Gap of an XYZ ferromagnet at its factorizing field on the centred square lattice

Spins ½ sit on the centred square lattice (each corner site has 4 axial bonds and 4 diagonal bonds; each centre site has 4 diagonal bonds). H sums a term h over the bonds: P + 3Q, where P projects on 3|↑↑⟩ − 5|↓↓⟩ and Q on the singlet. Bound the least nonzero level Δ in the limit of large tori.

All bounds are rounded outwards (lower ones down, upper ones up). The percentage width comes from the printed bounds.

In Pauli matrices, h = 1 − (33/34)XX′ − (9/17)YY′ − (1/2)ZZ′ − (2/17)(Z + Z′). The two uniform products of |↑⟩ ± (√15/5)|↓⟩ have zero energy, and overlap by 1/4 per site.

Upper bounds. Call one ground state's spin 0 and the orthogonal spin 1. Then h gives 01 the energy 33/17 and 11 the energy 2/17, with amplitude −18/17 for 01 ↔ 10 and −√15/17 for 01 ↔ 11. Waves of a few flips become orthogonal to both ground states on large tori. One flip spread evenly over all sites costs 6 × 15/17 = 90/17. The normalized uniform waves of one flip on corner sites, one flip on centre sites, two on axial bonds and two on diagonal bonds have the matrix [[192/17,−72/17,−2√30/17,−2√15/17], [−72/17,132/17,0,−2√15/17], [−2√30/17,0,464/17,−36√2/17], [−2√15/17,−2√15/17,−36√2/17,296/17]], whose lowest level gives Δ ≤ 4.898. The best one-flip Bloch wave found gives Δ ≤ 4.95. Bloch waves of all configurations within 1, 2, 3, 4 moves of one flip (8, 50, 323, 2202 per cell, 0.9 s) give 4.898, 4.888, 4.888, 4.887, and 99.3% of the best one's weight is on single flips.

Lower bounds come from H² ≥ γH. In H², products of disjoint bonds are ≥ 0, and adjacent ones obey {h,h′} ≥ −c(h + h′), with c set by the worse parity sector of three spins:
on ↓↑↑, ↑↓↑, ↑↑↓, ↓↓↓: h + h′ = [[60,−51,0,−15], [−51,102,−51,0], [0,−51,60,−15], [−15,0,−15,50]]/34, {h,h′} = [[459,−1530,1413,−570], [−1530,2601,−1530,765], [1413,−1530,459,−570], [−570,765,−570,625]]/578, c = 159/170
Also h ≤ h² ≤ 3h. So the weakest bonds, the axial ones, are left with γ = 1 − 14 × 159/170 ≈ −12, which proves nothing.

Knabe's argument squares the star of bonds at each site, which counts each adjacent pair once and each h² twice. The star of 8 at corner sites has gap ≥ 1.287 and the star of 4 at centre sites has gap ≥ 1.122 (a root of 289x⁴ − 5644x³ + 34938x² − 71964x + 44280). Then the weakest bonds, the diagonal ones, are left with γ = 1.287 + 1.122 − 3 ≈ −0.59, which proves nothing.
The triangles of bonds have gap 26/17. Square each instead, correct the count of h², and pay c for the adjacent pairs left over. Then the weakest bonds, the axial ones, are left with γ = 2 × 26/17 − 3 − 10 × 159/170 ≈ −9.3, which proves nothing.

A semidefinite program instead splits H² − γH, sharing out its nearby products and each P and Q among clusters so that every cluster's operator is ≥ 0:
clusters added | shapes so far | unknown weights | Δ ≥ | seconds
three connected sites | 7 | 18 | fails (≈ −1.1) | 0.02
a site with its neighbours and all their mutual bonds | 9 | 54 | 4.77 | 6
loops of 3 and 4 sites | 10 | 58 | 4.77 | 6
all connected sets of 4 | 31 | 245 | 4.77 | 6
all connected sets of 5 | 123 | 1630 | 4.815 | 15
two loops with a common bond, up to 7 sites | 124 | 1644 | 4.823 | 17
Without the products of disjoint bonds, the last row would give 2.69.

So 4.823 ≤ Δ ≤ 4.887, a width of 1.3% of the upper bound.